Bound states of a tree with eleven attractive vertices and two leads

The wires are BC, BD, DG, GH, HI, HJ, HK, JM of length 1; AB, CF, DE, IL, MN of length 2. Half-infinite leads start at K and M. A continuous ψ has the energy ∫ψ′² + Σαψ(vertex)², with α = −1 at B, C, D, E, G, H, I, J, K, L and N; α = 0 at A, F and M. Count the levels λ = −κ² below the continuum, and bound them.

Bounds on λ and κ are rounded outwards (lower ones down, upper ones up), and for the supersolution κ coth κℓ is rounded down and κ/sinh κℓ up. Percentages and factors come from the printed bounds, and are rounded up.

For given vertex values, named after the vertices, the least energy is approached with ψ linear on the wires and nearly constant on the leads:

A²/2 + 3B²/2 + C²/2 + 3D²/2 − E²/2 + F²/2 + G² + 3H² + I²/2 + J² − L²/2 + 3M²/2 − N²/2 − AB − 2BC − 2BD − CF − DE − 2DG − 2GH − 2HI − 2HJ − 2HK − IL − 2JM − MN
= (1/2)(A − B)² − (1/2)(E + D)² + (1/2)(F − C)² − (1/2)(L + I)² + (I − H)² − (1/2)(N + M)² + 2(M − J/2)² + (1/2)(J − 2H)² + (B − C − D)² − (C + D)² + 2(D − G/2)² + (1/2)(G − 2H)² − 2(H + K/2)² + (1/2)K².

With five negative squares, there are exactly five negative levels.

Cutting every wire at its midpoint lowers all levels, and forcing ψ = 0 at a vertex's neighbours raises the lowest. Either way, each attractive vertex is left at the centre of a star, whose κ solves one equation.

vertex | cut star | pinned star
B, D | κ[2 tanh(κ/2) + tanh(κ)] = 1, κ ≤ 0.745 | unbound: Σ1/ℓ = 5/2 ≥ 1
C, I | κ[tanh(κ/2) + tanh(κ)] = 1, κ ≤ 0.888 | unbound: Σ1/ℓ = 3/2 ≥ 1
E, L, N | κ[tanh(κ)] = 1, κ ≤ 1.2 | κ[coth(2κ)] = 1, κ ≥ 0.957
G, J | κ[2 tanh(κ/2)] = 1, κ ≤ 1.044 | unbound: Σ1/ℓ = 2 ≥ 1
H | κ[4 tanh(κ/2)] = 1, κ ≤ 0.723 | unbound: Σ1/ℓ = 4 ≥ 1
K | κ[1 + tanh(κ/2)] = 1, κ ≤ 0.739 | unbound: Σ1/ℓ = 1 ≥ 1

So −1.44 ≤ λ₁ ≤ −0.915.

For given vertex values, the least energy plus κ²∫ψ² is a quadratic form. Its matrix Q has the diagonal α + κ×(leads) + Σκ coth κℓ and the off-diagonals −κ/sinh κℓ. At κ = 1.04, (κ coth κℓ, κ/sinh κℓ) is (1.336, 0.841) for ℓ = 1; (1.072, 0.264) for ℓ = 2. Rounded down and applied to (1, 2, 2, 3, 11, 1, 4, 3, 6, 3, 2, 22, 2, 8), Q gives

A: 1.072×1 − 0.264×2 = 0.544
B: 2.744×2 − 0.264×1 − 0.841×(2 + 3) = 1.019
C: 1.408×2 − 0.841×2 − 0.264×1 = 0.87
D: 2.744×3 − 0.841×(2 + 4) − 0.264×11 = 0.282
E: 0.072×11 − 0.264×3 = 0
F: 1.072×1 − 0.264×2 = 0.544
G: 1.672×4 − 0.841×(3 + 3) = 1.642
H: 4.344×3 − 0.841×(4 + 6 + 3 + 2) = 0.417
I: 1.408×6 − 0.841×3 − 0.264×22 = 0.117
J: 1.672×3 − 0.841×(3 + 2) = 0.811
K: 1.376×2 − 0.841×3 = 0.229
L: 0.072×22 − 0.264×6 = 0
M: 3.448×2 − 0.841×3 − 0.264×8 = 2.261
N: 0.072×8 − 0.264×2 = 0.048

Such a positive vector with no negative row (a supersolution) makes Q positive semidefinite, so λ₁ ≥ −1.0816. In general Q has one negative pivot for each level below −κ². Take the pivots from A to N.

At κ = 1.03 they are 1.06, 2.66, 1.13, 2.40, 0.034, 0.998, 1.11, 3.68, 1.20, 1.44, 1.10, 0.0013, 2.15, 0.031, and at 1.029 the negative one is M's −11, so −1.0609 ≤ λ₁ ≤ −1.0588.
At κ = 1.005 they are 1.04, 2.60, 1.08, 2.33, 0.0094, 0.963, 0.239, 1.25, 0.780, 0.625, −1.31, 0.095, 2.82, 0.015, and at 1.004 the negative ones are H's −2.8 and L's −0.0079, so −1.0101 ≤ λ₂ ≤ −1.0080.
At κ = 0.99 they are 1.03, 2.57, 1.05, 2.28, −0.0055, 0.967, 3.23, 4.00, 1.15, 1.40, 1.05, −0.043, 2.82, 0.00090, and at 0.989 the negative ones are E's −0.0065, L's −0.044 and N's −8.1×10⁻⁵, so −0.9801 ≤ λ₃ ≤ −0.9781.
At κ = 0.679 they are 0.775, 1.89, 0.470, 1.18, −0.343, 0.406, 0.737, 2.43, 0.571, 0.725, −0.198, 0.328, −0.575, 0.018, and at 0.678 the negative ones are E's −0.34, K's −0.22, M's −0.81 and N's −0.053, so −0.4611 ≤ λ₄ ≤ −0.4596.
At κ = 0.585 they are 0.710, 1.71, 0.297, 0.486, −0.622, −0.314, 1.68, 2.91, 0.515, 0.734, −0.119, 0.660, −0.435, 0.081, and at 0.584 the negative ones are E's −0.63, F's −0.33, K's −0.13, M's −0.60 and N's −0.020, so −0.3423 ≤ λ₅ ≤ −0.3410.

Against those upper bounds, κ² of the deepest cut stars overstates the binding energies by at most 37%, 43%, 48%, a factor of 2.4 and a factor of 3.2, and the supersolution, with κ set just above the numerical ground state's, overstates the first by at most 2.2%.

With R the inverse of the zero-energy form's matrix, changing one α by −1/Rᵥᵥ makes that form singular, and a level passes through zero.

vertex | α | Rᵥᵥ | the count becomes
A | 0 | 2 | 6 for α < −1/2
B | −1 | 0 | 5 for every α
C | −1 | 0 | 5 for every α
D | −1 | 1 | 6 for α < −2
E | −1 | −1 | 4 for α ≥ 0
F | 0 | 2 | 6 for α < −1/2
G | −1 | 2 | 6 for α < −3/2
H | −1 | 0 | 5 for every α
I | −1 | 1 | 6 for α < −2
J | −1 | 2 | 6 for α < −3/2
K | −1 | 2 | 6 for α < −3/2
L | −1 | −1 | 4 for α ≥ 0
M | 0 | 1 | 6 for α < −1
N | −1 | −1 | 4 for α ≥ 0